SU(2) electrons at fillings 2/5, 3/5 and 4/3 of the lowest Landau level, in an inversion layer

Electrons with two degenerate flavours on the infinite plane are confined to the lowest Landau level, with ν particles per flux quantum. Lengths are in magnetic lengths ℓ, and energies in e²/ℓ. The Coulomb law is averaged over a frozen Fang–Howard profile of density ∝ z² exp(−z/0.4). The pair potential v(r) has the transform v̂(k) = (2π/k)(8 + 3.6k + 0.48k²)/(8(1 + 0.4k)³). We bound ε, the least interaction energy per particle less the uniform mean field, over all flavour states, in this projected model.

Bounds are rounded outwards: lower ones and their terms down, and upper ones (the trial states' energies) up. Gaps and percentages come from the printed numbers.

The guiding centres Rⱼ have a structure factor s = ⟨|Σⱼ exp(ik·Rⱼ)|²⟩/N ≥ 0, averaged over angles and without the mean density's peak. Write x = k² and [f] = ∫s f exp(−x/2) dx. A particle has on average aₘ = 2ν − 2(−1)ᵐ + [Lₘ] ≥ 0 partners of relative angular momentum m, with Laguerre's Lₘ(x). Swapping a pair's flavours gives −(−1)ᵐ, so the SU(2) generators' structure factor, also nonnegative, has moments [Lₘ]′ = 3 − (3/2)aₘ for even m and −3 + (1/2)aₘ for odd m. Pairs of holes can't be negative in number either, so aₘ ≥ 12 − 12/ν for odd m and 4 − 4/ν for even m. With U = v̂/(4π), ε = ε₀ + [U]/2, where ε₀ = −½∫U exp(−x/2) dx = −0.41155, rounded down. Since s ≥ 0, any W ≤ U has [W] ≤ [U], and any Y ≥ 0 has [Y] ≥ 0. A certificate is a W whose moment the constraints bound from below. Interval arithmetic proves each inequality for all x > 0.

ν = 2/5.
W = 0.169L₀ + 0.027L₁ = 0.196 − 0.027x ≤ U

x | 0.5 | 1 | 2 | 3.3 | 7 | 10 | 15
U | 0.4516 | 0.2751 | 0.1618 | 0.1078 | 0.0566 | 0.0411 | 0.0284
W | 0.1825 | 0.1690 | 0.1420 | 0.1069 | 0.0070 | −0.0740 | −0.2090

So [W] = 0.284 − 0.392ν + 0.169a₀ + 0.027a₁, and ε ≥ −0.41155 + 0.06360 = −0.34795.

ν = 3/5.
W = 0.1282L₀ + 0.0131L₁ = 0.1413 − 0.0131x ≤ U

x | 0.5 | 1 | 2 | 5 | 7 | 10 | 15
U | 0.4516 | 0.2751 | 0.1618 | 0.0758 | 0.0566 | 0.0411 | 0.0284
W | 0.1348 | 0.1282 | 0.1151 | 0.0758 | 0.0496 | 0.0103 | −0.0552

So [W] = 0.2302 − 0.2826ν + 0.1282a₀ + 0.0131a₁, and ε ≥ −0.41155 + 0.03032 = −0.38123.

ν = 4/3.
W = 0.112L₀ + 0.01L₁ = 0.122 − 0.01x ≤ U

x | 0.5 | 1 | 2 | 4 | 6 | 10 | 15
U | 0.4516 | 0.2751 | 0.1618 | 0.0917 | 0.0648 | 0.0411 | 0.0284
W | 0.1170 | 0.1120 | 0.1020 | 0.0820 | 0.0620 | 0.0220 | −0.0280

So [W] ≥ 0.02066 + 0.112(a₀ − 1) + 0.01(a₁ − 3), and ε ≥ −0.41155 + 0.01033 = −0.40122.

Upper bounds come from Hartree–Fock states with full flavours and one partly filled. Uniform occupation f of a flavour gives its particles fε₀.

State | ν = 2/5 | ν = 3/5 | ν = 4/3
uniform occupation | −0.1646 | −0.2469 | −0.3429
stripes | −0.2912 (period 4.3) | −0.3313 (period 4.3) | −0.3771 (period 4.4)
triangular Wigner crystal | −0.3080 | −0.3425 (of holes) | −0.3829
triangular crystal of 2-particle bubbles | −0.2926 | −0.3322 (of holes) | −0.3762

Optimized lower bounds follow, first from the pair constraints up to a given m, and last with one group of them left out.

Constraints | ν = 2/5 | ν = 3/5 | ν = 4/3 | Time
s ≥ 0 alone | −0.4116 | −0.4116 | −0.4116 | –
m ≤ 1 | −0.3475 | −0.3813 | −0.4008 | 0.05 s
m ≤ 3 | −0.3447 | −0.3813 | −0.4008 | 0.06 s
m ≤ 5 | −0.3447 | −0.3811 | −0.4003 | 0.06 s
m ≤ 7 | −0.3445 | −0.3808 | −0.3999 | 0.08 s
m ≤ 11 | −0.3441 | −0.3808 | −0.3997 | 0.1 s
m ≤ 15 | −0.3439 | −0.3808 | −0.3995 | 0.2 s
m ≤ 19 | −0.3439 | −0.3808 | −0.3995 | 0.2 s
m ≤ 19 without aₘ ≥ 0 | −0.4116 | −0.4116 | −0.3995 | –
m ≤ 19 without the flavour channel | −0.3445 | −0.3808 | −0.4006 | –
m ≤ 19 without hole pairs | – | – | −0.4116 | –

With gaps relative to the best trial energy:
At ν = 2/5, −0.3439 ≤ ε ≤ −0.3080 (12%); at maximal polarization, the pair constraints of the one partly filled flavour give ε ≥ −0.3428.
At ν = 3/5, −0.3808 ≤ ε ≤ −0.3425 (11%); at maximal polarization, the pair constraints of the one partly filled flavour give ε ≥ −0.3657.
At ν = 4/3, −0.3995 ≤ ε ≤ −0.3829 (4.3%); at maximal polarization, the pair constraints of the one partly filled flavour give ε ≥ −0.3900.

The first amplitudes at the relaxations' optima are uncertified, and 0 means under 0.0005.

m | 0 | 1 | 2 | 3 | 4 | 5 | 6 | 7
pseudopotential Vₘ | 0.642 | 0.402 | 0.315 | 0.267 | 0.235 | 0.213 | 0.196 | 0.183
ν = 2/5: aₘ with pair constraints | 0 | 0 | 0 | 0.83 | 3.48 | 1.86 | 0 | 0
in the best trial state | 0 | 0.58 | 0 | 2.01 | 0 | 2.12 | 0 | 1.28
ν = 3/5: aₘ with pair constraints | 0 | 0 | 2.41 | 3.67 | 0 | 0 | 0 | 0
in the best trial state | 0 | 1.72 | 0 | 2.67 | 0 | 2.74 | 0 | 2.19
ν = 4/3: aₘ with pair constraints | 1.00 | 3.20 | 2.51 | 4.39 | 1.00 | 3.00 | 1.00 | 4.70